Does a stack of four dielectric layers reflect at every angle up to 90°?

An infinite stack of period 1 has thicknesses d = 0.2, 0.2, 0.1 and 0.5 and permittivities ε = 8, 2.5, 4 and 2.5. Let ν be the period over the vacuum wavelength, and λ = (2πν)². Light that has angle θ in vacuum obeys −(p u′)′ = λ w u, with p = 1 and w = ε − sin²θ for TE waves, or p = 1/ε and w = 1 − sin²θ/ε for TM waves. The first gap runs from ν₁ to ν₂. Is any frequency in it for both polarizations and all θ ≤ 90°?

Bounds are rounded outwards (lower ones down, upper ones up). Percentages come from the printed numbers.

As θ grows w falls, so by min–max every edge rises, and only ν₂ at 0° and ν₁ at 90° matter. At 0° the two polarizations have the same bands, so start there with TE. The edges are the two lowest antiperiodic eigenvalues λⱼ = 1/xⱼ, and by Hadamard's theorem the period's transfer matrix has (2 + tr T)/4 = Π(1 − λxⱼ). A layer with r = d/p, m = wd and φ² = λrm multiplies (u, pu′) by [[cos φ, r sin φ/φ], [−λm sin φ/φ, cos φ]]. The running product T is a power series with exact rational coefficients, shown here cut short and rounded:

through layer | r | m | T₁₁ | T₁₂ | T₂₁ | T₂₂
1 | 0.2 | 1.6 | 1 − 0.16λ + 0.0042667λ² | 0.2 − 0.010667λ | −1.6λ + 0.085333λ² | 1 − 0.16λ + 0.0042667λ²
2 | 0.2 | 0.5 | 1 − 0.53λ + 0.035083λ² | 0.4 − 0.056λ | −2.1λ + 0.25367λ² | 1 − 0.31λ + 0.019683λ²
3 | 0.1 | 0.4 | 1 − 0.76λ + 0.072517λ² | 0.5 − 0.095667λ | −2.5λ + 0.51033λ² | 1 − 0.49λ + 0.049417λ²
4 | 0.5 | 1.25 | 1 − 2.3225λ + 0.71167λ² | 1 − 0.549λ | −3.75λ + 2.3718λ² | 1 − 1.4275λ + 0.40351λ²

The full, unrounded product has
(2 + tr T)/4 ≈ 1 − 0.9375 λ + 0.2787932 λ² − 0.03278700 λ³ + 0.002058690 λ⁴ − 8.031826×10⁻⁵ λ⁵ + …

The xⱼ are the Green's operator's eigenvalues, all positive, and Newton's identities give its traces sₙ = Σ xⱼⁿ:
s₁ = Σr Σm/4 = 1×3.75/4 = 0.9375
s₂ ≈ 0.9375 s₁ − 0.2787932 × 2 ≈ 0.3213199
s₃ ≈ 0.9375 s₂ − 0.2787932 s₁ + 0.03278700 × 3 ≈ 0.1382298
s₄ ≈ 0.9375 s₃ − 0.2787932 s₂ + 0.03278700 s₁ − 0.002058690 × 4 ≈ 0.06251169
s₅ ≈ 0.9375 s₄ − 0.2787932 s₃ + 0.03278700 s₂ − 0.002058690 s₁ + 8.031826×10⁻⁵ × 5 ≈ 0.02907387

Since x₁ ≤ s₁, ν₁ ≥ 0.164 (Lyapunov, Krein). The ratio sₙ/sₙ₋₁ bounds x₁ from below, being a weighted mean of the xⱼ. Likewise the roots of (s₃ − xs₂)(s₅ − xs₄) = (s₄ − xs₃)² are Ritz values, and bound x₁ and x₂ from below. From these s₂ to s₅, x² − 0.716239x + 0.113575 ≈ 0, so x₁ ≥ 0.47925 and x₂ ≥ 0.236. Each leaves less of s₅ for the other: x₁⁵ + x₂⁵ ≤ s₅, with x₂ ≤ x₁, gives x₁ ≤ 0.49033 and x₂ ≤ 0.328. The exact traces confirm all four. Without rounding, in terms of ν = 1/(2π√x), and ending at other traces, against a true gap of about 0.070058 (uncertified, from the roots of 2 + tr T):

last trace | ν₁ | ν₂ | share of the gap proved
1 | ≥ 0.164 | ≥ 0.232 | none
2 | [0.211, 0.272] | ≥ 0.251 | none
3 | [0.221, 0.243] | ≥ 0.255 | 17.1%
4 | [0.225, 0.236] | [0.261, 0.559] | 35.7%
5 | [0.2273, 0.2299] | [0.277, 0.327] | 67.2%
6 | [0.22811, 0.22840] | [0.2933, 0.3020] | 92.6%
7 | [0.228213, 0.228237] | [0.2975, 0.2988] | 98.9%
8 | [0.2282216, 0.2282236] | [0.29816, 0.29836] | 99.8%
9 | [0.2282223, 0.2282225] | [0.298264, 0.298291] | 99.98%

For TM at 90°:

through layer | r | m | T₁₁ | T₁₂ | T₂₁ | T₂₂
1 | 1.6 | 0.175 | 1 − 0.14λ + 0.0032667λ² | 1.6 − 0.074667λ | −0.175λ + 0.0081667λ² | 1 − 0.14λ + 0.0032667λ²
2 | 0.5 | 0.12 | 1 − 0.2575λ + 0.012575λ² | 2.1 − 0.19767λ | −0.295λ + 0.031417λ² | 1 − 0.362λ + 0.018497λ²
3 | 0.4 | 0.075 | 1 − 0.3905λ + 0.029632λ² | 2.5 − 0.37597λ | −0.37λ + 0.055529λ² | 1 − 0.5345λ + 0.039577λ²
4 | 1.25 | 0.3 | 1 − 1.0405λ + 0.20703λ² | 3.75 − 1.5910λ | −0.67λ + 0.26080λ² | 1 − 1.472λ + 0.30532λ²

The full, unrounded product has
(2 + tr T)/4 ≈ 1 − 0.628125 λ + 0.1280868 λ² − 0.01040592 λ³ + 0.0004524483 λ⁴ − 1.223519×10⁻⁵ λ⁵ + …

s₁ = Σr Σm/4 = 3.75×0.67/4 = 0.628125
s₂ ≈ 0.628125 s₁ − 0.1280868 × 2 ≈ 0.1383674
s₃ ≈ 0.628125 s₂ − 0.1280868 s₁ + 0.01040592 × 3 ≈ 0.03767526
s₄ ≈ 0.628125 s₃ − 0.1280868 s₂ + 0.01040592 s₁ − 0.0004524483 × 4 ≈ 0.01066816
s₅ ≈ 0.628125 s₄ − 0.1280868 s₃ + 0.01040592 s₂ − 0.0004524483 s₁ + 1.223519×10⁻⁵ × 5 ≈ 0.003092056

From these s₂ to s₅, x² − 0.457035x + 0.0473432 ≈ 0, so x₁ ≥ 0.29835 and x₂ ≥ 0.158. Then x₁ ≤ 0.31278 and x₂ ≤ 0.236. The exact traces confirm all four. Without rounding, in terms of ν = 1/(2π√x), and ending at other traces, against a true gap of about 0.06344:

last trace | ν₁ | ν₂ | share of the gap proved
1 | ≥ 0.200 | ≥ 0.283 | none
2 | [0.260, 0.340] | ≥ 0.310 | none
3 | [0.274, 0.306] | ≥ 0.312 | 9.46%
4 | [0.280, 0.298] | [0.316, 0.759] | 28.4%
5 | [0.2845, 0.2914] | [0.327, 0.400] | 56.1%
6 | [0.28690, 0.28787] | [0.344, 0.357] | 88.5%
7 | [0.287261, 0.287352] | [0.3497, 0.3515] | 98.3%
8 | [0.2872949, 0.2873031] | [0.35060, 0.35084] | 99.8%
9 | [0.2872979, 0.2872987] | [0.350721, 0.350754] | 99.97%

So ν₁ at 90° lies in [0.2872979, 0.2872987] for TM, and nine traces likewise put it in [0.25563, 0.25564] for TE, against [0.298264, 0.298291] for ν₂ at 0°. Hence 0.2872987 < ν < 0.298264 is in the gap throughout, which is 16% of the gap proved at 0°.